Bosons with frustrated hopping on the checkerboard lattice at filling 1

Each site of the infinite checkerboard lattice (a square lattice with both diagonals in every second square) holds any number of bosons, n = b†b. A site has 4 square bonds and 2 diagonal bonds.
H = Σ_square K_ij + Σ_diagonal K_ij + Σ u_i, with K_ij = b_i†b_j + h.c. and u = 15n(n − 1).
Bound e, the lowest energy per site at mean density ⟨n⟩ = 1.

Bounds and percentage ranges are rounded outwards (lower ends down, upper ends up). Gaps and other percentages come from the printed numbers.

Anderson's bound writes H as a sum of overlapping cluster Hamiltonians h, each at least its lowest level. A chemical potential handles the density: replacing u by v = u − 2n shifts e by −2. Each h conserves N = Σ n, so small N can be diagonalized (levels at or near the minimum are rounded down, to certified floors). For the tail of large N, h is bounded by a sum of one-site floors, since ±K_ij ≤ n_i + n_j.
A square bond has h = K₁₂ + (1/6)(v₁ + v₂). On |0, 2⟩, |1, 1⟩, |2, 0⟩ it is [13/3, √2, 0; √2, −2/3, √2; 0, √2, 13/3]. For N = 0…2 the lowest levels are 0, −1.333, −1.3683. For whole n the floor is 2.5n² − (23/6)n ≥ 3n − 13/3 on each end, so h ≥ 3N − 26/3, which is at least 0.3333 from N = 3 on.
A diagonal bond has the same h as a square bond.
So e ≥ 2 + 2 × (−1.3683) − 1.3683 ≥ −2.105.

Trial states bound e from above. The best Gutzwiller product of one-site states that was found has n = 1. On-site energy 0 and hopping 0 give e ≤ 0.000. Products of clusters of 2 sites, holding 1/4 of the square bonds, give −0.066. Those of 3 sites, holding 1/3 of the square bonds and 1/3 of the diagonal bonds, give −0.120. Those of 4 sites, holding 1/2 of the square bonds and 1/2 of the diagonal bonds, give −0.165.

In the table, a cluster's bonds first have equal weights within a class, each with its share of its ends. Then each u, n and bond gets its own weight. The chemical potential is optimized for every entry. Sectors up to the listed N (lower for a row's smaller clusters) are certified one by one. A 4-clique is four mutually bonded sites. Gaps from the reweighted bounds to −0.165 are relative to T = 0.301, the size of the hopping energy in the cluster product.
clusters | sites | N ≤ | states in the largest sector | e ≥ (equal) | e ≥ (reweighted) | gap | seconds
bonds | 2, 2 | 24 | 25 | −2.105 | −2.105 | 645% | 0.2
pairs of adjacent bonds of one class | 3, 3 | 6 | 28 | −1.566 | −1.453 | 428% | 0.3
triangles | 3 | 6 | 28 | −0.878 | −0.878 | 237% | 0.06
4-rings + diagonal bonds | 4, 2 | 8 | 165 | −1.556 | −1.552 | 461% | 0.2
4-cliques | 4 | 8 | 165 | −0.561 | −0.561 | 132% | 0.09

At the optimum the 4-site cluster has N = 4, and P(n) ≈ 0.013, 0.974, 0.013, <0.001, …, against 0.005, 0.991, 0.004, <0.001, … in the cluster product. Thus −0.561 ≤ e ≤ −0.165, and the Gutzwiller bound is too high by 54% to 187% of T.

With the hopping scaled by s, using reweighted 4-cliques (the Gutzwiller bound stays at 0):
s | e ≥
1/4 | −0.046
1/2 | −0.166
3/4 | −0.342
5/4 | −0.814
3/2 | −1.093
2 | −1.717
As e is concave in s, the true hopping energy at s = 1 is at least (−1.717 + 0.165)/1 = −1.552 and at most (−0.165 + 0.046)/0.75 < −0.158.